Handy–Bessis bounds for a symmetric top in the potential −20 cos θ − 3 cos²θ + 25 cos⁶θ, with M = 1 and K = 2

A symmetric top, whose axis is at an angle θ to a field, has H = J² + V with V = −20 cos θ − 3 cos²θ + 25 cos⁶θ. Energies are in units of the rotational constant B, and leave out the constant (A − B)K². The angular momentum is M = 1 about the field and K = 2 about the axis, and J is not truncated. Bound the lowest level of this sector, E₀.

Bounds, including derived ones, are rounded outwards (lower ones down, upper ones up). Widths and widening factors come from the printed numbers.

Let z = cos θ, with a prime for d/dz. The lowest state has no node, so μₜ = ∫zᵗ Gψ dz, with G = (1 − z)^(1/2) (1 + z)^(3/2), are the moments of a positive measure. For a test function Gh, (H − E)Gh = GR with
  R = (z² − 1)h″ + (6z − 2)h′ + (25z⁶ − 3z² − 20z + 6 − E)h.
At E = E₀, ∫GRψ dz = 0. Taking h = zᵗ gives
  25μₜ₊₆ − 3μₜ₊₂ − 20μₜ₊₁ + [(t + 2)(t + 3) − E]μₜ − 2tμₜ₋₁ − t(t − 1)μₜ₋₂ = 0
With μ₀ = 1, in terms of E, μ₁, μ₂, μ₃, μ₄ and μ₅,
  μ₆ = −0.24 + 0.04E + 0.8μ₁ + 0.12μ₂
  μ₇ = 0.08 − 0.48μ₁ + 0.04Eμ₁ + 0.8μ₂ + 0.12μ₃
  μ₈ = 0.08 + 0.16μ₁ − 0.8μ₂ + 0.04Eμ₂ + 0.8μ₃ + 0.12μ₄
  μ₉ = 0.24μ₁ + 0.24μ₂ − 1.2μ₃ + 0.04Eμ₃ + 0.8μ₄ + 0.12μ₅

Their Hankel matrix must be positive, also when weighted by 1 − z². For instance,
  μ₄μ₆ − μ₅² = −0.24μ₄ + 0.04Eμ₄ + 0.8μ₁μ₄ + 0.12μ₂μ₄ − μ₅² ≥ 0
Where that fails, some h has R > 0, which the integral above forbids at E₀. At E = −5,
  h = z² + 2z + 1.5
  h′ = 2z + 2
  h″ = 2
  R = 25z⁸ + 50z⁷ + 37.5z⁶ − 3z⁴ − 26z³ − 19.5z² + 10.5
R is positive for −1 < z < 1, with minimum 0.66 at z ≈ 0.648. As h > 0 too, the local energy E + R/h exceeds E, and E₀ > −5 (Barta).
At E = −2.7,
  h = −z⁶ − 30z⁵ + 10z³ + 19z² + 18.6z + 9.9
  h′ = −6z⁵ − 150z⁴ + 30z² + 38z + 18.6
  h″ = −30z⁴ − 600z³ + 60z + 38
  R = −25z¹² − 750z¹¹ + 250z⁹ + 478z⁸ + 575z⁷ + 772.8z⁶ − 1779z⁵ + 73z⁴ + 491.2z³ − 30.4z² − 60.58z + 10.93
R is positive for −1 < z < 1, with minimum 0.22 at z ≈ 0.279. Also h > 0, so E₀ > −2.7.
At E = −1.6,
  h = z⁴ − z³ + 0.2z² − 0.46z − 0.06
  h′ = 4z³ − 3z² + 0.4z − 0.46
  h″ = 12z² − 6z + 0.4
  R = 25z¹⁰ − 25z⁹ + 5z⁸ − 11.5z⁷ − 4.5z⁶ − 17z⁵ + 63z⁴ − 42.22z³ + 7.7z² + 0.144z + 0.064
R is positive for −1 < z < 1, with minimum 0.023 at z ≈ 0.482. Here h changes sign at z ≈ −0.120. Kept only where h < 0, so that hR < 0, the test function is a trial state of energy below E, so E₀ < −1.6.
At E = −2.3,
  h = z⁶ + 2z⁵ + z⁴ − 1.3z³ − 1.95z² − 2.34z − 1.01
  h′ = 6z⁵ + 10z⁴ + 4z³ − 3.9z² − 3.9z − 2.34
  h″ = 30z⁴ + 40z³ + 12z² − 7.8z − 3.9
  R = 25z¹² + 50z¹¹ + 25z¹⁰ − 32.5z⁹ − 51.75z⁸ − 84.5z⁷ + 6.05z⁶ + 88.5z⁵ + 26.15z⁴ − 43.97z³ + 2.145z² + 2.338z + 0.197
R is positive for −1 < z < 1, with minimum 0.016 at z ≈ 0.471. Here h changes sign at z ≈ −0.604, so E₀ < −2.3.
The table has the best bounds found as more moments are used, each with an exactly checked h. Diagonalization guides the search for E. The interval's width is relative to the first excitation energy in this sector, E₁ − E₀ ≈ 11.9.

moments up to | matrix size | E₀ | width | seconds
z⁶ | 4 | [−6.6, 48.3] | 4.6 | 0.04
z⁸ | 5 | [−4.4, 4.7] | 0.76 | 0.04
z¹⁰ | 6 | [−3.3, −1.8] | 0.13 | 0.05
z¹² | 7 | [−2.64, −2.32] | 0.027 | 0.06
z¹⁴ | 8 | [−2.477, −2.401] | 0.0064 | 0.08
z¹⁶ | 9 | [−2.4425, −2.4383] | 3.5×10⁻⁴ | 0.09
z²⁰ | 11 | [−2.44104, −2.440928] | 9.4×10⁻⁶ | 0.1
z²⁴ | 13 | [−2.4409716, −2.4409686] | 2.5×10⁻⁷ | 0.2

With moments up to z¹²: leaving out the matrix weighted by 1 − z² widens the interval to [−2.92, −2.32], by a factor of 1.9.

E₀ is concave in the coefficient of z⁶ in V, with slope ⟨z⁶⟩. The same method gives E₀ ≥ −2.700927 at 23 and E₀ ≥ −2.194876 at 27. The chords to E₀ ≤ −2.4409686 at 25 put ⟨z⁶⟩ in [0.1230, 0.1300], and diagonalization gives 0.1264.

Perturbation theory about the free top multiplies its lowest state by 1 + h₁ + h₂ + …, with
  h₁ = (401z − 21z² − 25z³ − 45z⁴ − 12z⁵ − 50z⁶)/132
Its partial sums, of the terms as rounded, compare with the best bounds on E₀ as follows.

order | energy term | sum | (sum − nearer bound)/(E₁ − E₀)
0 and 1 | 8/33 ≈ 0.2424 | 0.2424 | 0.23
2 | ≈ −5.5994 | −5.3570 | −0.25
3 | ≈ 5.1724 | −0.1846 | 0.19
4 | ≈ −2.2116 | −2.3962 | 0.0038
5 | ≈ −3.4507 | −5.8469 | −0.29
6 | ≈ 8.5043 | 2.6574 | 0.43

Let E* be the lowest level for M = 2. With test functions (1 + z)² h,
  R = (z² − 1)h″ + (6z − 4)h′ + (25z⁶ − 3z² − 20z + 6 − E)h
  25μₜ₊₆ − 3μₜ₊₂ − 20μₜ₊₁ + [(t + 2)(t + 3) − E]μₜ − 4tμₜ₋₁ − t(t − 1)μₜ₋₂ = 0
  μ₆ = −0.24 + 0.04E + 0.8μ₁ + 0.12μ₂
  μ₇ = 0.16 − 0.48μ₁ + 0.04Eμ₁ + 0.8μ₂ + 0.12μ₃
  μ₈ = 0.08 + 0.32μ₁ − 0.8μ₂ + 0.04Eμ₂ + 0.8μ₃ + 0.12μ₄
At E = −3.6,
  h = −z⁴ − 10z³ + 10z² + 0.5z + 3
  h′ = −4z³ − 30z² + 20z + 0.5
  h″ = −12z² − 60z + 20
  R = −25z¹⁰ − 250z⁹ + 250z⁸ + 12.5z⁷ + 78z⁶ + 50z⁵ + 124.4z⁴ − 521.5z³ + 349z² − 72.2z + 6.8
R is positive for −1 < z < 1, with minimum 0.43 at z ≈ 0.720. Also h > 0, so E* > −3.6.
At E = −2,
  h = z⁴ − 1.2z − 0.17
  h′ = 4z³ − 1.2
  h″ = 12z²
  R = 25z¹⁰ − 30z⁷ − 7.25z⁶ − 20z⁵ + 44z⁴ − 12.4z³ + 12.51z² − 13.4z + 3.44
R is positive for −1 < z < 1, with minimum 0.043 at z ≈ 0.892. Here h changes sign at z ≈ −0.141, so E* < −2.
Moments up to z²⁴ put E* in [−2.7849618, −2.7849611], and E* − E₀ in [−0.3439932, −0.3439895].